Two electrons on a ring with a sideways force

Two electrons (ħ = m = 1) move in the continuum on a ring of circumference 16, with −8 ≤ x ≤ 8, in the potential v(x) = −0.5 cos(πx/8). They have the softened Coulomb repulsion w(r) = 0.5/√(r² + 0.25) along the chord r = (16/π)|sin(πΔx/16)|. E is the lowest singlet without flux. What does a flux Φ of half a quantum do?

Bounds, including those on w and one-electron levels, are rounded outwards (lower ones down, upper ones up). Gaps come from the printed numbers.

The lowest one-electron levels are:
Φ | orbital | free wavenumber | energy to first order in v | certified at least
0 | 1 | 0 | 0 + 0 | −0.367
0 | 2, 3 | ±(1/8)π | 0.077 + 0 ± 0 | −0.110, 0.122
0 | 4, 5 | ±(1/4)π | 0.308 + 0 ± 0 | 0.334, 0.459
½ | 1, 2 | ±(1/16)π | 0.019 + 0 ± 0.250 | −0.367, −0.110
Dropping w gives E ≥ −2 × 0.367 = −0.734, and w ≥ w(16/π) ≥ 0.097 raises that to −0.637.

A preliminary trial state gives E ≤ −0.37. Bazley's inequality w ≥ P[P(w + c)⁻¹P]⁻¹P − c holds for any projection P and shift c > 0. If P keeps the orbital products with energy under the cutoff −0.37 + c, all others stay at or above −0.37, and a finite matrix gives the bound. For the orbitals (1,1) alone, ⟨w⟩ ≈ 0.442 would become 1/1.5115 − 0.3 ≈ 0.362 at c = 0.3. The cutoff −0.07 keeps (1,1), (1,2), (1,3) and (2,2), where 1/(w + 0.3) ≈ [[1.512, 0, −0.264, −0.261], [0, 1.536, 0, 0], [−0.264, 0, 1.868, 0.271], [−0.261, 0, 0.271, 1.817]]. From unrounded entries and orbital energies, H becomes [[−0.341, 0, 0.085, 0.087], [0, −0.125, 0, 0], [0.085, 0, 0.014, −0.071], [0.087, 0, −0.071, 0.055]], which gives −0.384. The best trial state's main configurations in the first eight orbitals have these uncertified weights.
orbitals | energy | in that matrix's lowest state | in the best trial state
(1,1) | −2 × 0.367 = −0.734 | 0.8900 | 0.8533
(1,3) | −0.367 + 0.122 = −0.245 | 0.0589 | 0.0743
(2,2) | −2 × 0.110 = −0.220 | 0.0511 | 0.0643
(2,4) | −0.110 + 0.334 = 0.224 | left out | 0.0028
(3,3) | 2 × 0.122 = 0.244 | left out | 0.0017
(1,5) | −0.367 + 0.459 = 0.092 | left out | 0.0013
(3,5) | 0.122 + 0.459 = 0.581 | left out | 0.0004
all others | – | under 0.0005 | 0.0019

Rayleigh–Ritz gives upper bounds, and gaps are relative to w's effect, 0.361.
c | cutoff | states | lower | upper | gap | time
0.3 | −0.07 | 4 | −0.384 | −0.364 | 5.5% | 20 ms
1 | 0.63 | 15 | −0.3757 | −0.3706 | 1.4% | 20 ms
3 | 2.63 | 57 | −0.37364 | −0.37285 | 0.22% | 20 ms
10 | 9.63 | 200 | −0.373344 | −0.373296 | 0.013% | 50 ms
30 | 29.63 | 614 | −0.3733304 | −0.3733287 | 0.00047% | 0.32 s
So −0.3733304 ≤ E ≤ −0.3733287. The trial state has ⟨w⟩ ≈ 0.280 and largest natural occupations 1.849, 0.135, 0.015, 0.001.

The same method encloses the other states.
state | bound without w | main orbitals and weight | lower | upper | minus E
lowest triplet at Φ = 0 | −0.477 | (1,2), 98% | −0.2867858 | −0.2867773 | [0.0865429, 0.0865531]
lowest singlet at Φ = ½ | −0.734 | (1,1), 85% | −0.3732736 | −0.3732719 | [0.0000551, 0.0000585]
lowest triplet at Φ = ½ | −0.477 | (1,2), 98% | −0.2869658 | −0.2869573 | [0.0863629, 0.0863731]
The flux raises the ground state by between 0.0000551 and 0.0000585. The ground state is a singlet at both fluxes.

Other repulsions give:
w | ground state at Φ = 0 | at Φ = ½ | shift
0.05/√(r² + 0.25) | singlet [−0.68895, −0.68894] | singlet [−0.68894, −0.68893] | [0.00000, 0.00002]
0.125/√(r² + 0.25) | singlet [−0.62695, −0.62694] | singlet [−0.62694, −0.62693] | [0.00000, 0.00002]
0.25/√(r² + 0.25) | singlet [−0.53212, −0.53211] | singlet [−0.53211, −0.53209] | [0.00000, 0.00003]
0.75/√(r² + 0.25) | singlet [−0.24799, −0.24798] | singlet [−0.24786, −0.24785] | [0.00012, 0.00014]